Band bottom of a rectangular array of quantum dots with plane group p2gg

A particle in the infinite continuum has H = −∇²/(4π²) + V. The cell is spanned by perpendicular vectors of lengths 1 and 1.25. With centres in fractional coordinates, V = −15 in discs of radius 0.18 centred at (0, 1/2) and (1/2, 0); V = −15 in discs of radius 0.13 centred at (0.15, 0.85), (0.35, 0.35), (0.65, 0.65) and (0.85, 0.15); and V = 0 elsewhere. Bound its least energy E₀.

Bounds are rounded outwards (lower ones down, upper ones up), and each term in a sum's upper bound is rounded up. Percentage widths come from the printed numbers.

The discs fill f = 2×π×0.18²/1.25 ≈ 0.16286 and 4×π×0.13²/1.25 ≈ 0.1699 of the cell. So ⟨V⟩ ≈ −4.9914, its variance is σ² ≈ 49.96, and −15 ≤ E₀ ≤ −4.99. Wave vectors are listed in the reciprocal basis, so exp(2πi G·r) is periodic for integers G = (h, j), and |G|² = h² + 0.64j². The ground state is periodic, and every wave but the constant has kinetic energy t = |G|² ≥ 0.64. Temple's bound fails, since 0.64 − 15 doesn't exceed ⟨V⟩. Capping all those t at 0.64 lowers H to 0.64 + V minus 0.64 times the projector on the constant. So E is a lower bound if 0.64 + V − E is positive, with harmonic mean at least 0.64. At E = −14.58 that mean is 1/(0.16286/0.22 + 0.1699/0.22 + 0.66724/15.22) ≈ 0.643.

The Fourier coefficients are V(G) = Σ V f F S, where F = 2J₁(x)/x at x = 2π|G| × radius, and S is the mean of exp(−2πi G·r) over the centres. Let w sum |V(G)|² over a set of equivalent G, so that by Parseval the w total σ². Among the first shells, it vanishes for (0, 1), (1, 0) and (0, 3). Off the constant, H ≥ t − 15, so by the Schur complement any E below −14.36 with Σ w/(t − 15 − E) ≤ ⟨V⟩ − E is a lower bound. Try E = −15.43, with F and w calculated from unrounded values:

G | count | t | x | F | S | w | w/(t + 0.43) ≤
(1, 1) | 4 | 1.64 | 1.45, 1.05 | 0.760, 0.869 | −1, 0.345 | 4.757 | 2.299
(0, 2) | 2 | 2.56 | 1.81, 1.31 | 0.643, 0.801 | 1, −0.309 | 1.766 | 0.591
(1, 2) | 4 | 3.56 | 2.13, 1.54 | 0.529, 0.731 | 0, 0.769 | 8.220 | 2.061
(2, 0) | 2 | 4 | 2.26, 1.63 | 0.483, 0.702 | 1, −0.309 | 0.788 | 0.178
(2, 1) | 4 | 4.64 | 2.44, 1.76 | 0.421, 0.660 | 0, 0.769 | 6.696 | 1.321

The remaining 27.73, or 56% of σ², has t ≥ 6.56 and adds at most 3.968. The total, 10.418, is under ⟨V⟩ − E ≥ 10.438, so E₀ ≥ −15.43, which is worse than −14.58, and even than min V.

Now keep all waves below t = Λ, and write [g] for a function's matrix in them. Schur's bound subtracts ([V²] − [V]²)/(Λ − 15 − E) from [V]. Capping the kinetic energy at Λ replaces [V] by [1/(Λ + V − E)]⁻¹ − Λ + E, since a positive g is at least [1/g]⁻¹. Either way, E is a lower bound if t plus that matrix has no eigenvalue below E.

waves | Λ | Ritz (upper) | Schur | capped | width/(⟨V⟩ − E₀) | time
1 | 0.640 | −4.99 | −18.16 | −14.58 | 136% | 3 ms
9 | 2.56 | −7.54 | −17.79 | −13.49 | 84% | 4 ms
23 | 6.56 | −11.45 | −15.53 | −12.57 | 16% | 4 ms
71 | 18.6 | −11.96 | −12.34 | −12.19 | 3.3% | 15 ms
199 | 51.6 | −12.031 | −12.095 | −12.085 | 0.77% | 54 ms
603 | 153 | −12.047 | −12.060 | −12.059 | 0.17% | 0.6 s

So −12.059 ≤ E₀ ≤ −12.047. The table's percentages take ⟨V⟩ − E₀ as 7.0556. From 71 waves on, the width falls about as Λ^−1.4. The Ritz state has kinetic energy 2.3, and 96% and 0.27% of its weight in the two sets of discs, which fill 16% and 17%.

Second-order perturbation theory has Σw/t ≈ 2.901 + 0.690 + 2.309 + 0.197 + 1.443, plus at most 4.228. Its energy, in [−16.76, −12.53], is provably too low.

At other strengths:

V scaled by | ⟨V⟩ | capped, one wave | E₀ from 199 waves
−1 | 4.99 | 0.20 | [1.453, 1.487]
0.25 | −1.25 | −3.35 | [−1.972, −1.963]
1 | −4.99 | −14.58 | [−12.085, −12.031]
4 | −19.97 | −59.58 | [−56.50, −56.28]